Building the Kantorovich potential of three electrons on 9 sites of a triangular lattice

A finite lattice model has three electrons, at most one per site. Along two unit vectors at 60°, the sites are A (3,0), B (2,1), C (1,2), D (2,2), E (3,2), F (0,3), G (1,3), H (2,3), J (1,4):

     A
    B
   C D E
  F G H
     J

The Coulomb pair energy 60/r is rounded to w = 60, 35, 30, 23, 20, 17 at squared distances r² = 1, 3, 4, 7, 9, 12. The mean occupations are ρ = A 0.6, B 0.4, C 0.4, D 0.4, E 0.2, F 0.4, G 0.2, H 0.2, J 0.2. A plan is a mixture of configurations (lists of occupied sites) with these means, and V is the least mean repulsion of any plan. No quantum state with these occupations has less.

The pair energies are
   B  C  D  E  F  G  H  J
A 60 30 35 30 20 23 23 17
B    60 60 35 30 35 30 23
C       60 30 60 60 35 30
D          60 35 60 60 35
E             23 35 60 30
F                60 30 35
G                   60 60
H                      60

Given any potential u on the sites, call a configuration's repulsion minus its sum of u its net energy. If c is the lowest of the 84 net energies, averaging gives V ≥ c + Σ u_i ρ_i. Start from the Hartree potential Σ_{j≠i} w_ij ρ_j, rounded: u = A 77, B 121, C 121, D 126, E 102, F 92, G 131, H 112, J 89. The lowest is BEG, with c = 105 − 121 − 102 − 131 = −249, so V ≥ −249 + 317 = 68.

If every lowest configuration has at most k electrons in a set S, but ρ(S) > k, raising u on S by δ gains δ(ρ(S) − k), until a fuller configuration ties. Each step scans many sets for an S with a large gain. It lists the configurations that are lowest, then one that ties with them soonest and its present net energy. A site written twice counts double, and is raised by 2δ.
1. S = ADFJ has ρ = 1.6 but gets none from BEG. BFH has 1 there, at 90 − 121 − 92 − 112 = −235, so δ = 14. Now u = (91, 121, 121, 140, 102, 106, 131, 112, 103), c = −249, V ≥ 90.4.
2. S = ABC has ρ = 1.4 but gets 1 from BEG, BFH. ACJ has 2 there, at 77 − 91 − 121 − 103 = −238, so δ = 11. Now u = (102, 132, 132, 140, 102, 106, 131, 112, 103), c = −260, V ≥ 94.8.
3. S = D has ρ = 0.4 but gets none from ACJ, BEG, BFH. ADF has 1 there, at 90 − 102 − 140 − 106 = −258, so δ = 2. Now u = (102, 132, 132, 142, 102, 106, 131, 112, 103), c = −260, V ≥ 95.6.
4. S = CDEH has ρ = 1.2 but gets 1 from ACJ, ADF, ADJ, BEG, BFH. ACH has 2 there, at 88 − 102 − 132 − 112 = −258, so δ = 2. Now u = (102, 132, 134, 144, 104, 106, 131, 114, 103), c = −262, V ≥ 96.
5. S = BCD has ρ = 1.2 but gets 1 from ACH, ACJ, ADF, ADJ, BEG, BFH. BDJ has 2 there, at 118 − 132 − 144 − 103 = −261, so δ = 1. Now u = (102, 133, 135, 145, 104, 106, 131, 114, 103), c = −263, V ≥ 96.2.
6. S = BCCDEF has ρ = 2.2 but gets at most 2 from ACH, ACJ, ADF, ADJ, BDJ, BEG, BFH. BDF has 3 there, at 125 − 133 − 145 − 106 = −259, so δ = 4. Now u = (102, 137, 143, 149, 108, 110, 131, 114, 103), c = −271, V ≥ 97.

The lowest configurations can now be mixed into ρ, and such a plan attains the bound:
probability | configuration | repulsion | sum of u
0.2 | ACH | 30 + 23 + 35 = 88 | 359
0.2 | ACJ | 30 + 17 + 30 = 77 | 348
0.2 | ADF | 35 + 20 + 35 = 90 | 361
0.2 | BDF | 60 + 30 + 35 = 125 | 396
0.2 | BEG | 35 + 35 + 35 = 105 | 376
Hence V = 0.2·88 + 0.2·77 + 0.2·90 + 0.2·125 + 0.2·105 = 97, which is 61.24 below the mean field, Σ_{i<j} w_ij ρ_i ρ_j = 158.24. Relative to that 61.24, the gap was 47% initially, 11% after step 1, 2.3% after step 3 and 1.3% after step 5.